The quadrupole moment Θ_xx of 2,2′-bifuran from density matrices under an energy cap

2,2′-Bifuran, C₈H₆O₂, has the SMILES c1coc(-c2ccco2)c1, whose order numbers its heavy atoms. It is held planar, with these (y, z) in Å and their images under (y, z) → (−y, −z): C1 (0.68, 2.88), C2 (−0.68, 2.78), O3 (−1.06, 1.47), C4 (0.08, 0.71), C6 (−1.18, −1.54). Hydrogens lie on the outer bisectors, with C–H = 1.09 Å. Ĥ is the Coulomb Hamiltonian of 8 of its 12 valence π electrons (62 electrons in all are frozen) in 8 orbitals: π₃² π₄² π₅² π₆² of Hartree–Fock (RHF) in 6-31G, and the 4 virtual π combinations closest to the STO-3G space. Its rounded integrals define a finite-basis problem, not the continuum one. Energies are in mEh, with totals counted from E(RHF) = −455.899 Eh. The Fock levels are π₃ −410 (18% each on C10 and C6), π₄ −401 (20% each on C1 and C7), π₅ −376 (19% each on C1 and C7), π₆ −275 (17% each on C2 and C8), π₇ 165 (16% each on C10 and C6), π₈ 276 (20% each on C2 and C8), π₉ 322 (22% each on C1 and C7) and π₁₀ 391 (23% each on C4 and C5). Percentages are uncertified weights of orbitals on atoms and, below, of vectors in excitations i → a of the RHF determinant (only the largest are listed).

ψ is the lowest of 900 ¹Ag states (in C₂h), and A is the quadrupole moment Θ_xx, ½Σq(3x² − r²) over all charges q, about the centre of nuclear charge (in ea₀²). Operators are projected on these states. Enclose ⟨A⟩ in ψ by semidefinite programs over the 580 elements of the one- and two-electron density matrices, given the electron number N, the spin S and an upper bound U on the energy. Bounds are rounded outwards. Widths are taken from the printed bounds; other table entries, intermediate steps and diagnostics use unrounded values.

The one-electron matrix of A has the rounded eigenvalues 0.77, 1.12, 5.42, 5.59, 12.1, 12.38, 14.71, 14.72, and the nuclei and frozen electrons add −74.15. Filling the unrounded ones from either end with 4 pairs gives A₋ = −48.4 ≤ A ≤ A₊ = 33.7. Shell by shell, RHF gives −74.148 (nuclei and frozen electrons) + 2×4.848 (π₃) + 2×9.087 (π₄) + 2×10.233 (π₅) + 2×7.588 (π₆) ≈ −10.64. Every state has ⟨O†O⟩ ≥ 0 for O ~ aa (D), a†a† (Q) and a†a (G), and ⟨O†O + OO†⟩ ≥ 0 for aaa (T1) and a†aa (T2). For O ~ a†a that keep its spin and spatial symmetry, the eigenstate ψ also obeys 12 Brillouin equations ⟨[Ĥ, O]⟩ = 0 (B) and, being the lowest, stability, ⟨[O†, [Ĥ, O]]⟩ ≥ 0 (St). So ⟨A⟩ lies between the extremes of A over all density matrices that pass these tests and have ⟨Ĥ⟩ ≤ U; no gap is needed. With U = −86.00, from full CI, verified dual solutions give these intervals, whose widths are in units of 0.129, the distance from RHF's −10.637 to the uncertified true −10.508:
conditions | largest block | seconds | energy ≥ | ⟨A⟩ | width
D and occupations ≤ 2 | 20 | 0.51 | −2227 | [−48.4, 33.7] | 640
DQ | 20 | 0.76 | −1099 | [−21.9, 5.4] | 210
DQG | 32 | 2.2 | −98 | [−12.9, −8.0] | 38
DQG + B | 32 | 2.2 | −98 | [−11.3, −9.6] | 13
DQG + T1 + T2 | 256 | 87 | −86.24 | [−10.85, −10.16] | 5.3
DQG + T1 + T2 + B | 256 | 88 | −86.24 | [−10.60, −10.42] | 1.4

B removes 65% of the DQG width. It cannot raise the energy bound, since the relaxed set is closed under orbital rotations. T1 and T2 take the distance from that bound to U from 12 to 0.24, for which a square-root law predicts a width of 4.9×√(0.24/12) ≈ 0.69; it is 0.69. Keeping occupations between 0 and 2, DQG + B gives [−11.9, −9.0] without D, [−11.6, −9.2] without Q and [−19.7, 4.0] without G.

On states of this N and S, with the squares O†O sorted by O's spin, the DQG certificates read, with rounded multipliers, A + 12.9 ⪰ 0.104(U − Ĥ) + squares, whose mean in ψ includes 50% from singlet G, 22% from triplet G and 15% from singlet D; and −8.0 − A ⪰ 0.107(U − Ĥ) + squares, whose mean in ψ includes 48% from singlet G, 25% from triplet G and 12% from singlet Q. DQG's extreme one-electron density matrices (uncertified) differ most in:
element | of A | at the minimum | in ψ | at the maximum
π₅–π₇ | 3.25 | −0.124 | 0.027 | 0.090
π₆–π₈ | 2.65 | −0.066 | −0.013 | 0.105
π₄–π₈ | 2.22 | −0.066 | −0.020 | 0.052
π₃–π₇ | 2.25 | −0.068 | −0.017 | 0.046
The minimum has |⟨[Ĥ, O]⟩| = 120 for the rotation of π₅ into π₇, and a violated doublet T2 condition, led by a†(π₃) a(π₃) a(π₇). The maximum has |⟨[Ĥ, O]⟩| = 100 for the rotation of π₅ into π₇, and a violated doublet T2 condition, led by a†(π₉) a(π₇) a(π₁₀).

Looser caps give these intervals, beside the extremes over genuine states under the same cap:
cap U | all ¹Ag states (uncertified) | DQG | DQG + B | DQG + B + St
none | – | [−48.4, 33.7] | [−40.3, 28.0] | [−26.5, 11.0]
0 (RHF) | [−17.1, −3.6] | [−17.6, −3.1] | [−13.3, −7.1] | [−13.3, −7.1]
−79.4 (CISD) | [−12.3, −8.7] | [−13.6, −7.4] | [−11.5, −9.3] | [−11.5, −9.3]
−86.00 (full CI) | [−10.549, −10.466] | [−12.9, −8.0] | [−11.3, −9.6] | [−11.3, −9.6]

Under the RHF and CISD caps, DQG + B gives a narrower interval than perfect knowledge of which density matrices belong to states would. With no cap, B and St leave 46% of DQG's interval, and B alone 83%. The RHF value, −10.637, is first excluded by DQG + T1 + T2 + B, and that proves that correlation in this space raises ⟨A⟩ by 0.03 to 0.22 ea₀². ⟨A⟩ is negative, as DQG is the first to prove.